Which types of cubic operator raise the lower bound

Example 1: the molecule C₄H₃NO (SMILES O=C=C1CC=N1), in STO-3G

The molecule C₄H₃NO (SMILES O=C=C1CC=N1, with its heavy atoms numbered from the left). Its nuclei are fixed at these points, in Å:
O 0 −2.533 0
C2 0.041 −1.369 0
C3 0.038 −0.077 0
C4 −1.029 1.024 0
C5 0.199 1.881 0
N 1.061 0.92 0
H7 −1.648 1.062 −0.894
H8 −1.648 1.062 0.894
H9 0.377 2.938 0
We keep 30 electrons in 27 localized RHF/STO-3G orbitals, and freeze 12 core electrons. Filled in Hartree–Fock: 1 = sp(O), 2 = pz(O), 3 = σ(O–C2), 4 = π(O–C2), 5 = σ(C2–C3), 6 = πz(C2–C3), 7 = σ(C3–C4), 8 = σ(C3–N), 9 = σ(C4–C5), 10 = σ(C4–H7), 11 = σ(C4–H8), 12 = σ(C5–N), 13 = πz(C5–N), 14 = σ(C5–H9), 15 = sp(N). Empty: 16 = σ*(O–C2), 17 = π*(O–C2), 18 = πz*(O–C2–C3), 19 = σ*(C2–C3), 20 = σ*(C3–C4), 21 = σ*(C3–N), 22 = σ*(C4–C5), 23 = σ*(C4–H7), 24 = σ*(C4–H8), 25 = σ*(C5–N), 26 = πz*(C5–N), 27 = σ*(C5–H9).

H is the Hamiltonian in these orbitals, defined by its integrals rounded to doubles, and E₀ is its lowest singlet energy, in this finite basis and not the continuum. Energies are in millihartree, measured from the Hartree–Fock energy, rounded to −278.79676 hartree. Hartree–Fock means the solution that our iterations reach, which need not be the lowest. Bounds are proved, rounding errors included, and other numbers are only computed. The bounds are rounded outwards, and the windows between them come from the printed numbers, as do percentages. A solve can stop short of its optimum, usually by under 0.1 millihartree, so two solves of the same program can differ slightly.

A lower bound L comes from a semidefinite program that writes H − L as a sum of squares, plus terms that vanish at this electron number and spin. The P, Q and G conditions supply the squares O†O in which O is a sum of terms a_p a_q (P), of terms a†_p a†_q (Q), or of terms a†_p a_q and a constant (G). The T2′ condition supplies (C + u)†(C + u) + (C + v)(C + v)†, whose three-body parts cancel. Here C is a sum of cubic terms a†_p a_q a_r, and u and v are sums of single annihilators. We use the doublet part of T2′, in which C has spin ½ and is a sum of terms E_pq a_r, where E_pq = a†_p↑ a_q↑ + a†_p↓ a_q↓. The dual program minimizes the energy over one- and two-electron density matrices that give the vanishing terms a zero mean and no allowed square a negative one. No real state need have these relaxed density matrices. A square's mean is a quadratic form in its coefficients, so each condition says that this form's matrix has no negative eigenvalue. To write it, we normal-order the terms with respect to Hartree–Fock, and count distinct products of spin-orbital operators as orthonormal.

An upper bound comes from a trial state, for which we try two or more choices of orbitals and starting point, suggested by a rough solve with T2′, and keep the most promising. Apart from the bound, we compute the state's second-order perturbation correction, from a random sample of its terms if there are too many to sum.

A selected-CI trial state of about 1 million determinants in localized orbitals gives E₀ ≤ −417.1, and second-order perturbation theory would lower its energy by 4.5. P, Q and G give E₀ ≥ −582.5, so the window between the bounds is 165.4 wide.

The whole T2′ matrix has rows for 27³ = 19683 index triples pqr. It gives E₀ ≥ −429.3, a window of 12.2. We now build it up by type, with u and v ranging over all orbitals. We sort the orbitals into classes: b = 10, 11, 14 (filled bonds to H); B = 23, 24, 27 (empty antibonds to H); f = 1–9, 12, 13, 15 (other filled); e = 16–22, 25, 26 (other empty). A pattern such as e†be stands for the terms a†_p a_q a_r with p in e, one of q and r in b and the other in e, and ∗ is any orbital. Each round tries adding each of several patterns, and keeps the one that gains most per new triple. We stop after 11 rounds, or sooner if we have 94% of the whole matrix's gain or fewer than three candidates.

Before trying a change, we find the lowest and the fifth-lowest eigenvalue of the enlarged T2′ matrix at the present relaxed density matrices, in thousandths. A negative eigenvalue is a violation, and any above −0.05 is shown as 0.

We consider the patterns with at most one ∗. A round's candidates are those that hold under 45% of all triples and would add something, counting as one any that would add the same triples. If that makes 20 or more, we cut them down to those that would add at least 10% to our triples, or at least 2% of all triples. If there are more than twelve candidates, we make a quick estimate of the lowest eigenvalue with each, and try the seven with the lowest ratio of that to (new triples)^0.6, and four others at random.

Round 1. We try 11 of the 66 candidates.
pattern | new triples | lowest eigenvalue | fifth
B†bB | 54 | −2.1 | 0
B†Bf | 216 | −2.2 | −0.8
B†ff | 432 | 0 | 0
f†ff | 1728 | −6.5 | −3.9
f†ee | 972 | −18.7 | −7.9
f†e∗ | 4860 | −28.9 | −20.0
e†b∗ | 1377 | −4.3 | −2.9
e†ff | 1296 | −30.1 | −9.9
e†f∗ | 4536 | −40.6 | −22.6
∗†ff | 3888 | −37.2 | −16.7
∗†ee | 2187 | −23.1 | −13.3
Gains (here and below, from the unrounded bounds), largest first: f†e∗ 51.9, e†f∗ 45.4, ∗†ff 33.4, ∗†ee 24.8, e†ff 19.4, f†ee 15.2, f†ff 0.89, e†b∗ 0.58, B†bB 0.13, B†Bf 0.03, B†ff 0.00.
We add f†ee, which makes 972 triples and gives E₀ ≥ −567.2, a window of 150.1.

Round 2, with f†ee. We try 11 of the 57 candidates.
pattern | new triples | lowest eigenvalue | fifth
b†bf | 216 | −7.6 | −3.0
b†b∗ | 459 | −7.9 | −5.1
b†Be | 162 | −7.8 | −0.6
B†b∗ | 459 | −6.7 | −2.5
B†Bf | 216 | −8.3 | −4.1
f†BB | 108 | −4.8 | −0.2
f†Be | 648 | −13.5 | −6.8
e†ff | 1296 | −20.8 | −5.8
e†fe | 1944 | −17.6 | −11.2
e†ee | 729 | −9.2 | −4.4
∗†BB | 243 | −8.9 | −1.1
Gains, largest first: e†fe 20.3, e†ff 12.4, f†Be 6.3, e†ee 6.0, b†b∗ 5.2, B†Bf 4.8, B†b∗ 4.8, b†bf 3.6, b†Be 3.1, ∗†BB 2.4, f†BB 0.73.
We add B†Bf, which makes 1188 triples and gives E₀ ≥ −562.5, a window of 145.4.

Round 3, with f†ee and B†Bf. We try 11 of the 54 candidates.
pattern | new triples | lowest eigenvalue | fifth
b†bf | 216 | −3.4 | −1.5
b†Be | 162 | −5.8 | −0.8
b†B∗ | 459 | −9.9 | −4.5
b†ff | 432 | −3.9 | −1.5
b†ee | 243 | −6.5 | −1.8
B†B∗ | 243 | −7.5 | −3.2
e†Be | 486 | −2.0 | −1.1
e†ff | 1296 | −20.0 | −5.4
e†f∗ | 4536 | −37.2 | −21.3
∗†BB | 243 | −9.0 | −0.8
∗†ff | 3888 | −31.0 | −15.1
Gains, largest first: e†f∗ 46.8, ∗†ff 31.9, e†ff 11.6, b†B∗ 6.4, B†B∗ 4.6, b†ee 3.3, b†Be 3.2, ∗†BB 2.5, b†ff 1.1, b†bf 0.91, e†Be 0.47.
We add b†Be, which makes 1350 triples and gives E₀ ≥ −559.3, a window of 142.2.

Round 4, with f†ee, B†Bf and b†Be. We try 11 of the 53 candidates.
pattern | new triples | lowest eigenvalue | fifth
b†B∗ | 297 | −10.5 | −2.4
b†ee | 243 | −7.3 | −2.9
B†B∗ | 243 | −8.9 | −3.2
B†e∗ | 1215 | −6.6 | −5.0
f†b∗ | 1836 | −5.4 | −3.8
f†Bf | 864 | −2.1 | −1.3
e†Bf | 648 | −5.1 | −2.9
e†ff | 1296 | −19.4 | −5.1
e†f∗ | 4536 | −37.4 | −21.9
∗†bb | 243 | −6.4 | −1.2
∗†BB | 243 | −11.5 | −1.4
Gains, largest first: e†f∗ 47.8, e†ff 11.1, B†B∗ 5.8, B†e∗ 4.3, ∗†BB 4.3, b†ee 4.1, b†B∗ 3.2, ∗†bb 2.8, e†Bf 2.6, f†b∗ 2.3, f†Bf 0.43.
We add B†B∗, which makes 1593 triples and gives E₀ ≥ −553.5, a window of 136.4.

Round 5, with f†ee, B†Bf, b†Be and B†B∗. We try 11 of the 51 candidates.
pattern | new triples | lowest eigenvalue | fifth
b†bf | 216 | −4.1 | −1.7
b†B∗ | 297 | −7.1 | −2.5
b†ee | 243 | −5.7 | −1.1
f†b∗ | 1836 | −5.9 | −4.3
f†B∗ | 1836 | −12.4 | −6.5
e†ff | 1296 | −20.7 | −6.7
e†f∗ | 4536 | −35.5 | −19.6
∗†bb | 243 | −6.1 | −1.7
∗†bB | 432 | −3.7 | −3.0
∗†BB | 216 | −9.4 | −1.8
∗†ff | 3888 | −31.8 | −15.5
Gains, largest first: e†f∗ 56.1, ∗†ff 39.5, e†ff 15.1, f†B∗ 12.8, b†ee 6.0, f†b∗ 4.8, ∗†bB 2.8, ∗†BB 2.5, b†B∗ 2.3, ∗†bb 2.0, b†bf 0.94.
We add b†ee, which makes 1836 triples and gives E₀ ≥ −547.5, a window of 130.4.

Round 6, with f†ee, B†Bf, b†Be, B†B∗ and b†ee. We try 11 of the 47 candidates.
pattern | new triples | lowest eigenvalue | fifth
b†b∗ | 459 | −4.9 | −3.5
b†B∗ | 297 | −7.1 | −2.7
B†ee | 243 | −2.1 | −1.1
B†e∗ | 1053 | −5.2 | −3.9
f†Be | 648 | −9.9 | −4.8
f†fe | 2592 | −19.5 | −14.8
e†ff | 1296 | −20.4 | −6.7
e†f∗ | 4536 | −35.4 | −19.1
e†ee | 729 | −10.5 | −6.1
∗†BB | 216 | −9.2 | −1.7
∗†ff | 3888 | −31.8 | −15.5
Gains, largest first: e†f∗ 56.7, ∗†ff 38.1, f†fe 29.7, e†ff 15.4, f†Be 10.5, e†ee 8.9, B†e∗ 5.5, b†b∗ 2.9, ∗†BB 2.9, b†B∗ 2.4, B†ee 0.60.
We add f†Be, which makes 2484 triples and gives E₀ ≥ −537.0, a window of 119.9.

Round 7, with f†ee, B†Bf, b†Be, B†B∗, b†ee and f†Be. We try 11 of the 38 candidates.
pattern | new triples | lowest eigenvalue | fifth
b†fe | 648 | −4.4 | −2.3
B†fe | 648 | −4.0 | −2.6
f†ff | 1728 | −14.0 | −10.5
f†fe | 2592 | −20.6 | −15.3
e†ff | 1296 | −20.2 | −5.7
e†fe | 1944 | −18.5 | −10.3
e†f∗ | 4536 | −35.5 | −19.2
e†ee | 729 | −11.1 | −6.2
e†e∗ | 3645 | −24.8 | −16.2
∗†ff | 3888 | −30.6 | −15.7
∗†ee | 972 | −11.5 | −6.5
Gains, largest first: e†f∗ 51.3, ∗†ff 34.8, e†e∗ 32.3, f†fe 29.7, e†fe 21.1, e†ff 13.8, ∗†ee 9.8, e†ee 9.3, f†ff 8.7, B†fe 2.6, b†fe 1.3.
We add e†ee, which makes 3213 triples and gives E₀ ≥ −527.7, a window of 110.6.

Round 8, with f†ee, B†Bf, b†Be, B†B∗, b†ee, f†Be and e†ee. We try 11 of the 35 candidates.
pattern | new triples | lowest eigenvalue | fifth
f†B∗ | 1188 | −4.7 | −3.3
f†ff | 1728 | −15.6 | −9.9
f†fe | 2592 | −24.0 | −15.7
f†f∗ | 6048 | −31.3 | −22.2
f†e∗ | 3240 | −24.9 | −16.0
e†ff | 1296 | −24.1 | −9.5
e†fe | 1944 | −19.6 | −10.2
e†f∗ | 4536 | −31.0 | −17.9
∗†bB | 432 | −3.1 | −2.7
∗†bf | 1944 | −7.1 | −3.7
∗†ff | 3888 | −32.3 | −17.5
Gains, largest first: f†f∗ 48.5, e†f∗ 47.9, f†e∗ 43.4, f†fe 38.0, ∗†ff 37.6, e†fe 19.8, e†ff 19.6, f†ff 9.2, f†B∗ 3.8, ∗†bf 3.6, ∗†bB 2.5.
We add e†ff, which makes 4509 triples and gives E₀ ≥ −508.1, a window of 91.0.

Round 9, with f†ee, B†Bf, b†Be, B†B∗, b†ee, f†Be, e†ee and e†ff. We try 11 of the 34 candidates.
pattern | new triples | lowest eigenvalue | fifth
B†b∗ | 405 | −5.3 | −3.1
B†e∗ | 1053 | −3.9 | −3.2
f†B∗ | 1188 | −4.7 | −3.3
f†ff | 1728 | −15.1 | −8.7
f†fe | 2592 | −22.2 | −14.3
f†f∗ | 6048 | −29.5 | −20.0
f†e∗ | 3240 | −23.0 | −14.9
e†B∗ | 1377 | −4.7 | −3.9
e†fe | 1944 | −14.5 | −9.6
∗†Bf | 1728 | −5.5 | −3.7
∗†fe | 5832 | −30.1 | −19.6
Gains, largest first: ∗†fe 48.0, f†f∗ 43.3, f†e∗ 41.6, f†fe 35.5, e†fe 20.8, f†ff 15.1, e†B∗ 6.0, ∗†Bf 5.2, B†b∗ 5.0, f†B∗ 4.7, B†e∗ 4.6.
We add f†fe, which makes 7101 triples and gives E₀ ≥ −472.6, a window of 55.5.

Round 10, with f†ee, B†Bf, b†Be, B†B∗, b†ee, f†Be, e†ee, e†ff and f†fe. We try 11 of the 32 candidates.
pattern | new triples | lowest eigenvalue | fifth
b†b∗ | 459 | −4.3 | −3.3
b†ff | 432 | −2.4 | −1.1
b†e∗ | 810 | −4.6 | −2.8
B†b∗ | 405 | −5.1 | −2.6
f†be | 648 | −4.8 | −3.1
f†ff | 1728 | −6.7 | −4.0
e†B∗ | 1377 | −3.7 | −3.1
e†fe | 1944 | −7.5 | −3.7
e†e∗ | 2916 | −8.5 | −5.0
∗†bB | 432 | −3.8 | −2.6
∗†fe | 3240 | −10.5 | −5.8
Gains, largest first: ∗†fe 12.6, e†e∗ 12.0, e†fe 9.8, e†B∗ 6.6, f†be 6.2, b†b∗ 5.7, f†ff 5.7, B†b∗ 5.3, ∗†bB 4.7, b†e∗ 3.3, b†ff 1.3.
We add B†b∗, which makes 7506 triples and gives E₀ ≥ −467.3, a window of 50.2.

Round 11, with f†ee, B†Bf, b†Be, B†B∗, b†ee, f†Be, e†ee, e†ff, f†fe and B†b∗. We try 11 of the 31 candidates.
pattern | new triples | lowest eigenvalue | fifth
b†b∗ | 459 | −4.4 | −3.2
b†f∗ | 1512 | −4.4 | −3.2
b†e∗ | 810 | −4.4 | −2.7
B†ff | 432 | −2.9 | −0.6
B†fe | 648 | −2.3 | −1.6
f†bf | 864 | −2.1 | −1.4
f†be | 648 | −3.8 | −2.2
e†fe | 1944 | −7.5 | −3.9
e†e∗ | 2916 | −8.2 | −4.7
∗†bB | 432 | −3.1 | −2.3
∗†fe | 3240 | −9.8 | −5.4
Gains, largest first: ∗†fe 12.0, e†e∗ 11.6, e†fe 9.5, f†be 5.6, b†f∗ 5.3, b†b∗ 5.1, b†e∗ 3.8, ∗†bB 3.8, B†ff 2.4, B†fe 1.8, f†bf 1.0.
We add b†b∗, which makes 7965 triples and gives E₀ ≥ −462.2, a window of 45.1.

So 40% of the triples gain 120.3 of the possible 153.2, or 79%.

Example 2: oxazole with its C2–H7 bond stretched to 1.20 Å, in the valence orbitals of 6-31G

The definitions and methods carry over from above, with every symbol now referring to this example.

Oxazole (C₃H₃NO, SMILES c1cocn1, with its heavy atoms numbered from the left), with its C2–H7 bond stretched from 1.07 to 1.20 Å. Its nuclei are fixed at these points, in Å:
C1 −0.666 −0.939 0
C2 0.692 −0.881 0
O 1.051 0.42 0
C4 −0.106 1.09 0
N −1.153 0.337 0
H6 −1.319 −1.786 0
H7 1.558 −1.711 0
H8 −0.091 2.161 0
We keep 26 electrons in 23 localized RHF/6-31G valence orbitals, freeze 10 core electrons and leave out everything beyond the span of the intrinsic atomic orbitals (built on a minimal ANO-RCC basis). Filled in Hartree–Fock: 1 = σ(C1–C2), 2 = π(C1–C2), 3 = σ(C1–N), 4 = σ(C1–H6), 5 = σ(C2–O), 6 = σ(C2–H7), 7 = sp(O), 8 = p(O), 9 = σ(O–C4), 10 = σ(C4–N), 11 = π(C4–N), 12 = σ(C4–H8), 13 = sp(N). Empty: 14 = σ*(C1–C2), 15 = π*(C1–C2), 16 = σ*(C1–N), 17 = σ*(C1–H6), 18 = σ*(C2–O), 19 = σ*(C2–H7), 20 = σ*(O–C4), 21 = σ*(C4–N), 22 = π*(C4–N), 23 = σ*(C4–H8).

Energies are in millihartree, measured from the Hartree–Fock energy, rounded to −244.48720 hartree.

A selected-CI trial state of about 1 million determinants in localized orbitals gives E₀ ≤ −317.7, and second-order perturbation theory would lower its energy by 2.4. P, Q and G give E₀ ≥ −441.3, so the window between the bounds is 123.6 wide.

The whole T2′ matrix has rows for 23³ = 12167 index triples pqr. It gives E₀ ≥ −324.7, a window of 7.0. We now build it up by type, with u and v ranging over all orbitals. We sort the orbitals into classes: π = 2, 11 (filled π); Π = 15, 22 (empty π); f = 1, 3–10, 12, 13 (other filled); e = 14, 16–21, 23 (other empty). A pattern such as e†πe stands for the terms a†_p a_q a_r with p in e, one of q and r in π and the other in e, and ∗ is any orbital.

We consider the patterns with at most one ∗.

Round 1. We try 11 of the 66 candidates.
pattern | new triples | lowest eigenvalue | fifth
π†fe | 352 | −5.1 | −3.6
Π†Πe | 64 | 0 | 0
Π†fe | 352 | −5.5 | −4.3
f†πΠ | 88 | −1.2 | 0
f†ee | 704 | −12.6 | −5.3
e†πf | 352 | 0 | 0
e†πe | 256 | −3.8 | −1.9
e†ff | 968 | −12.8 | −6.6
e†fe | 1408 | −10.3 | −8.2
∗†ff | 2783 | −16.7 | −10.0
∗†ee | 1472 | −13.6 | −6.7
Gains (here and below, from the unrounded bounds), largest first: e†fe 15.0, ∗†ff 13.6, ∗†ee 7.5, e†ff 6.7, f†ee 6.3, Π†fe 0.92, π†fe 0.72, e†πe 0.13, f†πΠ 0.02, Π†Πe 0.01, e†πf 0.01.
We add e†fe, which makes 1408 triples and gives E₀ ≥ −426.3, a window of 108.6.

Round 2, with e†fe. We try 11 of the 41 candidates.
pattern | new triples | lowest eigenvalue | fifth
π†Π∗ | 176 | −4.5 | −2.6
Π†π∗ | 176 | −4.7 | −2.7
Π†Π∗ | 176 | −4.7 | −2.8
f†πf | 484 | −2.8 | −1.3
f†πe | 352 | −0.4 | −0.2
f†ee | 704 | −14.2 | −8.5
f†e∗ | 3344 | −17.8 | −12.5
e†Πe | 256 | −0.7 | 0
e†ff | 968 | −11.9 | −7.7
∗†πΠ | 184 | −4.5 | −2.4
∗†ee | 1472 | −15.0 | −9.9
Gains, largest first: f†e∗ 30.8, ∗†ee 19.7, f†ee 17.5, e†ff 6.0, Π†π∗ 5.9, π†Π∗ 5.2, Π†Π∗ 2.3, ∗†πΠ 2.2, f†πf 0.81, f†πe 0.08, e†Πe 0.00.
We add Π†π∗, which makes 1584 triples and gives E₀ ≥ −420.5, a window of 102.8.

Round 3, with e†fe and Π†π∗. We try 11 of the 40 candidates.
pattern | new triples | lowest eigenvalue | fifth
Π†Π∗ | 160 | −5.6 | −3.7
Π†ff | 242 | −1.2 | −0.2
f†ff | 1331 | −7.8 | −6.7
f†ee | 704 | −14.6 | −8.7
e†πf | 352 | −10.2 | 0
e†πe | 256 | −4.3 | −1.1
e†π∗ | 704 | −12.3 | −3.5
e†Πe | 256 | −6.4 | −0.4
e†ff | 968 | −17.8 | −12.1
∗†πΠ | 168 | −5.1 | −3.7
∗†Πe | 736 | −8.8 | −5.2
Gains, largest first: e†ff 19.6, f†ee 18.1, f†ff 11.1, ∗†Πe 5.3, Π†Π∗ 3.6, e†π∗ 2.6, ∗†πΠ 2.5, e†πf 0.38, e†πe 0.21, e†Πe 0.18, Π†ff 0.06.
We add f†ee, which makes 2288 triples and gives E₀ ≥ −402.4, a window of 84.7.

Round 4, with e†fe, Π†π∗ and f†ee. We try 11 of the 35 candidates.
pattern | new triples | lowest eigenvalue | fifth
π†fe | 352 | −1.5 | −0.6
Π†fe | 352 | −5.8 | −2.5
f†π∗ | 968 | −6.2 | −4.8
f†Πf | 484 | −8.5 | −1.6
f†Πe | 352 | −6.6 | −1.8
f†Π∗ | 968 | −11.9 | −6.0
e†πf | 352 | −6.4 | 0
e†π∗ | 704 | −8.6 | −3.1
e†Πe | 256 | −6.1 | 0
e†Π∗ | 704 | −8.0 | −3.1
e†ff | 968 | −9.1 | −5.8
Gains, largest first: f†Π∗ 15.3, e†ff 11.7, f†π∗ 5.2, e†Π∗ 3.5, f†Πe 3.4, e†π∗ 2.7, Π†fe 1.8, f†Πf 1.1, π†fe 0.26, e†Πe 0.18, e†πf 0.17.
We add f†Π∗, which makes 3256 triples and gives E₀ ≥ −387.1, a window of 69.4.

Round 5, with e†fe, Π†π∗, f†ee and f†Π∗. We try 11 of the 30 candidates.
pattern | new triples | lowest eigenvalue | fifth
Π†fe | 352 | −7.1 | −2.5
Π†e∗ | 544 | −8.2 | −3.2
f†πe | 352 | −3.9 | −1.2
e†πf | 352 | −11.1 | −0.2
e†π∗ | 704 | −12.0 | −3.9
e†Πe | 256 | −7.2 | −2.5
e†Π∗ | 704 | −8.4 | −3.7
∗†πf | 924 | −11.8 | −4.0
∗†Πe | 384 | −7.2 | −4.4
∗†ff | 2783 | −12.6 | −7.6
∗†ee | 768 | −8.1 | −4.1
Gains, largest first: ∗†ff 28.6, ∗†Πe 10.6, ∗†πf 6.5, ∗†ee 5.9, e†Π∗ 5.3, Π†e∗ 4.8, e†π∗ 4.5, Π†fe 2.8, e†Πe 1.4, e†πf 1.3, f†πe 0.93.
We add ∗†Πe, which makes 3640 triples and gives E₀ ≥ −376.4, a window of 58.7.

Round 6, with e†fe, Π†π∗, f†ee, f†Π∗ and ∗†Πe. We try 11 of the 28 candidates.
pattern | new triples | lowest eigenvalue | fifth
π†fe | 352 | −4.7 | −1.4
Π†fe | 352 | −5.7 | −1.4
Π†f∗ | 682 | −6.3 | −2.8
Π†e∗ | 480 | −6.4 | −1.6
f†πe | 352 | −4.8 | −2.1
f†ff | 1331 | −4.4 | −3.2
f†e∗ | 2288 | −6.7 | −4.7
e†πf | 352 | −9.4 | −1.0
e†π∗ | 704 | −9.7 | −2.3
e†ff | 968 | −7.8 | −4.8
∗†πf | 924 | −10.2 | −4.5
Gains, largest first: f†e∗ 16.7, e†ff 12.2, f†ff 7.3, ∗†πf 6.1, Π†f∗ 4.9, e†π∗ 4.3, f†πe 2.7, Π†e∗ 2.3, e†πf 2.2, Π†fe 1.9, π†fe 0.81.
We add e†ff, which makes 4608 triples and gives E₀ ≥ −364.3, a window of 46.6.

Round 7, with e†fe, Π†π∗, f†ee, f†Π∗, ∗†Πe and e†ff. We try 11 of the 27 candidates.
pattern | new triples | lowest eigenvalue | fifth
π†e∗ | 544 | −5.9 | −2.7
Π†e∗ | 480 | −2.9 | −1.3
f†π∗ | 880 | −5.3 | −3.1
e†πf | 352 | −7.9 | −0.9
e†π∗ | 704 | −7.9 | −3.7
e†Π∗ | 448 | −5.7 | −2.7
e†f∗ | 704 | −8.2 | −2.2
e†ee | 512 | −4.2 | −2.0
∗†πf | 924 | −8.7 | −4.3
∗†ff | 1815 | −6.5 | −3.7
∗†ee | 768 | −6.8 | −3.2
Gains, largest first: ∗†ff 13.5, e†π∗ 7.3, ∗†πf 6.5, ∗†ee 5.0, f†π∗ 4.9, π†e∗ 4.0, e†ee 3.7, e†f∗ 3.4, e†Π∗ 3.2, e†πf 2.6, Π†e∗ 1.1.
We add e†π∗, which makes 5312 triples and gives E₀ ≥ −357.0, a window of 39.3.

Round 8, with e†fe, Π†π∗, f†ee, f†Π∗, ∗†Πe, e†ff and e†π∗. We try 11 of the 22 candidates.
pattern | new triples | lowest eigenvalue | fifth
π†f∗ | 770 | −4.2 | −2.6
Π†fe | 352 | −3.0 | −0.6
Π†f∗ | 682 | −4.7 | −1.7
Π†e∗ | 480 | −3.7 | −0.8
f†πf | 484 | −3.4 | −1.0
f†π∗ | 880 | −4.0 | −2.2
f†f∗ | 3751 | −5.9 | −4.7
e†Π∗ | 384 | −4.1 | −2.4
∗†πf | 572 | −3.7 | −2.2
∗†Πf | 528 | −2.9 | −2.1
∗†ff | 1815 | −6.6 | −3.0
Gains, largest first: f†f∗ 17.6, ∗†ff 14.6, Π†f∗ 6.4, π†f∗ 5.0, f†π∗ 4.4, ∗†Πf 4.1, ∗†πf 3.8, e†Π∗ 2.3, f†πf 2.1, Π†e∗ 1.1, Π†fe 0.73.
We add Π†f∗, which makes 5994 triples and gives E₀ ≥ −350.6, a window of 32.9.

Round 9, with e†fe, Π†π∗, f†ee, f†Π∗, ∗†Πe, e†ff, e†π∗ and Π†f∗. We try 11 of the 19 candidates.
pattern | new triples | lowest eigenvalue | fifth
π†f∗ | 770 | −3.8 | −2.7
f†πf | 484 | −2.7 | −1.0
f†πe | 352 | −2.8 | −1.5
f†π∗ | 880 | −3.8 | −2.3
f†fe | 1936 | −3.8 | −3.1
f†f∗ | 3751 | −5.4 | −4.8
e†Π∗ | 384 | −4.0 | −2.1
e†ee | 512 | −3.9 | −2.2
∗†πf | 572 | −3.1 | −2.5
∗†πe | 416 | −2.8 | −1.7
∗†ee | 768 | −3.9 | −2.8
Gains, largest first: f†f∗ 15.3, f†fe 9.4, π†f∗ 5.1, f†π∗ 4.4, ∗†πf 4.2, ∗†ee 2.9, e†ee 2.5, ∗†πe 2.5, f†πf 2.0, e†Π∗ 1.9, f†πe 1.5.
We add ∗†πf, which makes 6566 triples and gives E₀ ≥ −346.4, a window of 28.7.

Round 10, with e†fe, Π†π∗, f†ee, f†Π∗, ∗†Πe, e†ff, e†π∗, Π†f∗ and ∗†πf. We try 11 of the 17 candidates.
pattern | new triples | lowest eigenvalue | fifth
π†f∗ | 682 | −2.8 | −0.9
f†πe | 352 | −3.5 | −0.9
f†π∗ | 396 | −3.6 | −1.4
f†ff | 1331 | −4.1 | −2.8
f†fe | 1936 | −4.1 | −3.1
f†f∗ | 3267 | −5.9 | −4.9
e†Π∗ | 384 | −3.5 | −1.6
e†ee | 512 | −3.9 | −2.2
∗†πe | 416 | −3.5 | −0.9
∗†Πf | 440 | −1.7 | −0.9
∗†ee | 768 | −3.9 | −2.2
Gains, largest first: f†f∗ 12.9, f†ff 9.9, f†fe 9.2, ∗†ee 2.5, e†ee 2.2, e†Π∗ 2.1, ∗†Πf 2.1, π†f∗ 2.0, f†π∗ 1.9, ∗†πe 1.5, f†πe 1.2.
We add f†ff, which makes 7897 triples and gives E₀ ≥ −336.5, a window of 18.8.

Round 11, with e†fe, Π†π∗, f†ee, f†Π∗, ∗†Πe, e†ff, e†π∗, Π†f∗, ∗†πf and f†ff. We try 11 of the 14 candidates.
pattern | new triples | lowest eigenvalue | fifth
π†e∗ | 544 | −0.9 | −0.3
f†πe | 352 | −3.9 | −0.6
f†π∗ | 396 | −3.9 | −0.9
f†fe | 1936 | −1.2 | −0.6
f†e∗ | 2288 | −4.1 | −1.1
e†Πf | 352 | −1.3 | −0.4
e†Π∗ | 384 | −2.7 | −1.3
e†ee | 512 | −2.6 | −1.0
∗†πe | 416 | −3.9 | −0.7
∗†Πf | 440 | −1.4 | −0.7
∗†ee | 768 | −2.6 | −1.3
Gains, largest first: f†e∗ 4.0, f†fe 3.0, ∗†Πf 2.1, f†π∗ 1.8, e†Π∗ 1.7, ∗†πe 1.4, ∗†ee 1.3, f†πe 1.1, e†Πf 1.1, e†ee 1.0, π†e∗ 0.57.
We add ∗†Πf, which makes 8337 triples and gives E₀ ≥ −334.4, a window of 16.7.

So 69% of the triples gain 106.9 of the possible 116.6, or 92%.